Weighted clusters for the mixed-spin (1/2, 1) XY model on the two-sublattice hyperhoneycomb lattice, J = (1, 0.8), Δ = 0

Spins 1/2 (A sites) and 1 (B sites) sit on the infinite hyperhoneycomb lattice (the three-coordinated net (10,3)-b). Its 3D cell has four sites (A1, A2, B1, B2), and B1(0,1,0) is B1 shifted by (0,1,0) cells. Each cell's six bonds form two symmetry classes:
class 1, J₁ = 1: A1–B2, A2–B1 (making dimers)
class 2, J₂ = 0.8: A1–B1, A1–B1(0,1,0), A2–B2(0,0,−1), A2–B2(1,0,−1) (making chains)
H = Σ J (SˣᵢSˣⱼ + SʸᵢSʸⱼ + Δ SᶻᵢSᶻⱼ) counts each bond once, with Δ = 0 and ħ = 1. Bound the ground-state energy per site, e.

Bounds are rounded outwards (lower ones down, upper ones up), and the levels in the term-by-term sum down. Unless stated otherwise, gaps and percentages come from the printed numbers.

Let t₁, t₂ be the means of ⟨SˣSˣ + SʸSʸ⟩ over each class and z₁, z₂ those of ⟨SᶻSᶻ⟩ over each class. Then e = 0.5 t₁ + 0.8 t₂. One bond splits by its total Sᶻ, with levels ±√0.5, 0 in class 1; ±√0.32, 0 in class 2. Term by term, e ≥ −(1/2) × 0.7072 − 0.5657 = −0.9193.

Any state bounds e from above. These repeat a unit along the given cell vectors, perhaps with commuting or disjoint gates on top, so that interval arithmetic can evaluate them on the infinite lattice.
optimized unit | repeated by | e ≤
four unentangled spins | (1,0,0) (0,1,0) (0,0,1) | −0.65 + 10⁻⁶
four spins with 6 commuting gates exp(−iθSᶻSᶻ), one a bond, in local axes | (1,0,0) (0,1,0) (0,0,1) | −0.6966
one 12-site cluster | (1,2,−1) (1,0,0) (0,1,1) | −0.6868
one 12-site cluster joined by one 4-site, two 3-site and one 2-site gate | (1,2,0) (1,1,−1) (1,−1,0) | −0.6986

For Anderson's cluster bound, spread one cell's total couplings, 2 for t₁, 3.2 for t₂, 0 for z₁ and 0 for z₂, over the matching terms in a cluster, to make an operator W. Averaged over its symmetry copies, ⟨W⟩ = 4e in the ground state, so e ≥ λ/4 for its lowest eigenvalue λ. The weights can be tuned, and other terms added with weights that cancel over equivalent places, since neither changes that average. These are six of 43 clusters tried with tuned weights, each the best trade-off of bound and simplicity in its size range, except IV, picked as a weaker contrast:
I, a class-2 bond with two of its four neighbours: A1, B1, B2, A1(0,−1,0)
II, A1 with its three neighbours: A1, B2, B1, B1(0,1,0)
III, a class-2 bond with its four neighbours and one further site: A1, B1, A2, B2, A1(0,−1,0), B1(0,1,0), B2(0,−1,0)
IV, A1 with two of its three neighbours and six further sites: A1, B1, B1(0,1,0), A2, A2(0,1,0), A1(0,1,0), A1(0,−1,0), B2(0,1,0), B2(0,−1,0)
V, A1 with its three neighbours and six further sites: A1, B2, B1, B1(0,1,0), A2, A2(0,1,0), A2(0,0,1), A2(−1,0,1), A1(0,1,0), A1(0,−1,0)
VI, a class-2 bond with its four neighbours and five further sites: A1, B1, A2, B2, A1(0,−1,0), B1(0,1,0), A2(0,1,0), B2(0,−1,0), B1(0,−1,0), A2(0,0,1), A2(−1,0,1)

The table has certified lower bounds on e, with the number of free weights in brackets. The gap is from a row's best bound to the best trial state's energy, relative to that energy's magnitude, 0.6986.
cluster | sites | bonds by class | equal weights | tuned weights | added one- and two-site terms | added three-site terms | gap | seconds
I | 4 | 1+2 | −0.8219 | −0.7986 (2) | −0.7961 (3) | none free | 14% | 0.1
II | 4 | 1+2 | −0.7515 | none free | −0.7515 (1) | none free | 7.6% | 0.1
III | 7 | 3+3 | −0.7468 | −0.7374 (8) | −0.7318 (23) | −0.7318 (59) | 4.8% | 2
IV | 9 | 4+4 | −0.7555 | −0.7546 (4) | −0.7524 (7) | −0.7523 (9) | 7.7% | 1
V | 10 | 3+6 | −0.7750 | −0.7304 (6) | −0.7271 (13) | −0.7271 (19) | 4.1% | 2
VI | 11 | 4+6 | −0.7602 | −0.7261 (14) | −0.7218 (57) | not run | 3.3% | 38
On VI, tuned weights close 55% of the gap from −0.7602 and added one- and two-site terms 7.0%. The 7 sites of III beat the 9 of IV by 0.0205.

Number the sites of V from 1 to 10. Each row's terms share its weight evenly.
for | terms | equal weight | mean in a ground state of that W | tuned weight
t₁ | 1–2 | 2/3 | −0.528 | 1.7
t₁ | 3–5, 4–6 | 4/3 | −0.662 | 0.3
t₂ | 1–3, 1–4 | 16/15 | −0.466 | 2.7
t₂ | 2–7, 2–8 | 16/15 | −0.636 | 0.3
t₂ | 3–10, 4–9 | 16/15 | −0.646 | 0.2
z₁ | 1–2 | 0 | −0.088 | −0.1
z₁ | 3–5, 4–6 | 0 | −0.190 | 0.1
z₂ | 1–3, 1–4 | 0 | −0.060 | −0.2
z₂ | 2–7, 2–8 | 0 | −0.162 | 0.1
z₂ | 3–10, 4–9 | 0 | −0.174 | 0.1
Equal weights let t₂ be −0.646 on 3–10 but −0.466 on the equivalent 1–3. Tuning gives these two terms the weights 0.10 and 1.4, and both means become −0.550 in a mixture of the tuned W's lowest states. For total Sᶻ = 1/2, 3/2, 5/2, 7/2, 9/2, W's lowest levels are −2.9221, −2.8831, −2.7915, −2.6095, −2.2726, and no other sector goes below the least of them. With these rounded weights, interval Cholesky factorization proves W ≥ −2.9221, so e ≥ −0.7306. The table's −0.7304 comes from a separate certificate, with the weights tuned to seven decimals.

That optimum still tells apart operators that the lattice makes equivalent. Added terms equalize the sets (a) and (b) in turn, each the best of up to four tried, using four of the seven further free weights.
set | added terms | mean just before its turn | weight
(a) | SˣSˣ + SʸSʸ on 1–5, 1–6 | 0.235 | 0.1
(a) | SˣSˣ + SʸSʸ on 1–7, 1–8 | 0.235 | −1
(a) | SˣSˣ + SʸSʸ on 5–10, 6–9 | 0.269 | 0.9
(b) | Sᶻ₁Sᶻ₅, Sᶻ₁Sᶻ₆ | −0.001 | 0.1
(b) | Sᶻ₁Sᶻ₇, Sᶻ₁Sᶻ₈ | −0.003 | −0.5
(b) | Sᶻ₆Sᶻ₉, Sᶻ₅Sᶻ₁₀ | 0.010 | 0.4
The ten earlier weights are now 1.2, 0.8, 2.6, −0.2, 0.8, 0.3, −0.3, 0.1, 0.3, −0.4. With this rounding, W ≥ −2.9114, so e ≥ −0.7279, a gain of 0.0027. With unrounded weights, the two steps bring 56% and 44% of the gain. The table's −0.7271 comes from a separate certificate, with all 13 free weights tuned to seven decimals.

The best lower bound is the table's entry for VI with added one- and two-site terms, whose certificate isn't printed. So −0.7218 ≤ e ≤ −0.6986, which is 0.0486 to 0.0718 below the unentangled state's −0.65. Quantum Monte Carlo on 1024 sites at temperature 1/20 gives an uncertified −0.7036 ± 0.0002, 78% of the way from the lower bound to the upper.
uncertified mean | optimum of cluster VI | best trial state | difference × coefficient in e
t₁ | −0.5758 | −0.5598 | 0.0080
t₂ | −0.5423 | −0.5234 | 0.0151
z₁ | −0.0914 | −0.0835 | 0.0000
z₂ | −0.0675 | −0.0571 | 0.0000
The last column adds up to 0.0231, which differs from cluster VI's gap of 0.0232 owing to rounding.

Retuning cluster V, without added terms, at other values of Δ gives these bounds, beside its uncertified means:
Δ | e ≥ | t₁ | t₂ | z₁ | z₂
−0.6 | −0.6755 | −0.56 | −0.55 | −0.07 | −0.05
−0.4 | −0.6918 | −0.57 | −0.55 | −0.08 | −0.06
−0.2 | −0.7101 | −0.58 | −0.55 | −0.09 | −0.07
0.2 | −0.7523 | −0.58 | −0.55 | −0.10 | −0.08
0.4 | −0.7760 | −0.58 | −0.54 | −0.11 | −0.08
0.8 | −0.8296 | −0.58 | −0.53 | −0.14 | −0.10
Used as a trial state at another Δ, the original ground state has energy e + (0.5 z₁ + 0.8 z₂)(Δ), which can't be below that row's bound. Since e ≤ −0.6986, Δ = 0.8 gives 0.5 z₁ + 0.8 z₂ ≥ (−0.8296 + 0.6986)/0.8 ≥ −0.164 and Δ = −0.6 gives 0.5 z₁ + 0.8 z₂ ≤ (−0.6755 + 0.6986)/(−0.6) ≤ −0.038.